Stark shift of O-methyl thioformate at 5 kV/cm

Treat O-methyl thioformate (SMILES COC=S), with the dihedral S–C–O–C near 180°, as a rigid rotor with principal axes a, b and c, ignoring nuclear spin and any torsion or inversion (whose tunnelling can average away a component of a real dipole). Its calculated dipole (B3LYP/def2-SVPD) is 3.92 D along the a axis and 1.48 D along the b axis. With no angular momentum about the field, a state is a function of the field's direction n = (x, y, z) in the frame (a, b, c). In GHz, with its rounded rotational constants, a coupling of 0.5034 per D·kV/cm and L = −i n×∇ on the unit sphere,

H = 47.13 L_x² + 2.748 L_y² + 2.641 L_z² − 9.87x − 3.73y.

Bound its lowest eigenvalue E, and how well 5 kV/cm orients the dipole. All claims are about this model, not about experiment.

Bounds, including derived ones and any figure marked "at least", are rounded outwards (lower ones down, upper ones up), and the field term's minimum is rounded down. Gaps and percentages come from the printed bounds.

The field term alone gives E ≥ −10.5513. To use the kinetic energy, take Barta's bound E ≥ min Hψ/ψ with ψ = exp(k·n). The linear part of this local energy is (5.389k_x − 9.87)x + (49.771k_y − 3.73)y, when k_z = 0, and the rest is −47.13(n×k)_x² − 2.748(n×k)_y² − 2.641(n×k)_z². Cancelling the linear part, with k ≈ (1.83, 0.0749, 0), proves E ≥ −9.49. The better choice k = (1.05, 0.07, 0) has

Hψ/ψ ≈ −4.2116x − 0.246y − 0.0129x² + 0.3882xy − 2.9117y² − 3.2606z².

Add 3.261(x² + y² + z² − 1), which is zero, and complete the squares:

3.248(x + 0.05976y − 0.6483)² + 0.3377(y + 0.008387)² + 0.000393z² − 4.6262.

Done in exact fractions, this gives E ≥ −4.627.

From above, k = (1.27, 0.07, 0) has |⟨n⟩| = coth 2|k| − 1/(2|k|) = 0.619317, with |k| = 1.27193, and energy (0.619317/1.27193)(2.6945·1.27² + 24.8855·0.07² − 9.87·1.27 − 3.73·0.07). Hence E ≤ −4.055.

For a convergent ladder, keep the spherical harmonics up to J, and within the rest replace the field term by its minimum, about −10.5513. That lowers H and leaves only shell J + 1 coupled; higher shells lie above 2.641(J + 2)(J + 3) − 10.5513. At J = 0 the coupled levels solve E = −9.87²/[3(−5.16 − E)] − 3.73²/[3(39.22 − E)], the rest of shell 1 lies at 39.33, and the bound is the least of all these.

J | lower | Ritz (upper) | gap/|E| | time
0 | −8.9 | 0 | 218% | 4 ms
1 | −4.52 | −3.67 | 21% | 5 ms
2 | −4.093 | −4.071 | 0.54% | 7 ms
3 | −4.08665 | −4.08643 | 0.0054% | 5 ms
4 | −4.0866063 | −4.0866052 | 2.7×10⁻⁵% | 6 ms
5 | −4.0866062 | −4.0866061 | 2.4×10⁻⁶% | 8 ms

So the exponentials miss E by 13% from below and 0.77% from above, and the ladder passes them at J = 1 and J = 2. Second-order perturbation theory, −(9.87²/5.389 + 3.73²/49.771)/3 = −6.12, is too low by at least 2.0. Harmonic libration about the field, with quanta 7.465 and 13.23, gives half their sum less 10.5513, or −0.204, too high by at least 3.8. Taken alone, the dipole along a gives [−4.0206, −4.0205] and the dipole along b gives [−0.093140, −0.093139]; their sum is too low by at least 0.027.

E is concave in the field, and its slope against the relative field is −√(9.87² + 3.73²)⟨cos⟩, for the angle between dipole and field. At 4.95 and 5.05 kV/cm it is at least −4.02418 and −4.14925, against at most −4.0866 midway. So (−4.02418 + 4.0866)/0.01 ≤ √(9.87² + 3.73²)⟨cos⟩ ≤ (−4.0866 + 4.14925)/0.01, and for O-methyl thioformate ⟨cos⟩ lies in [0.5915, 0.5938]. The last Ritz state has ⟨n⟩ = (0.62, 0.035, 0), uncertified, for a dipole along (0.935, 0.354, 0). The next eigenvalue of this H, 5.389 above E without a field, lies in [6.838217, 6.838218] by the last row's matrices, which is 10.9248 to 10.9249 above it.

Gaps and ratios use the printed bounds unless stated. Intermediate decimals and uncertified values are each rounded from full precision. The comparisons with E use the table's best bounds, which are tighter than the worked exponentials'.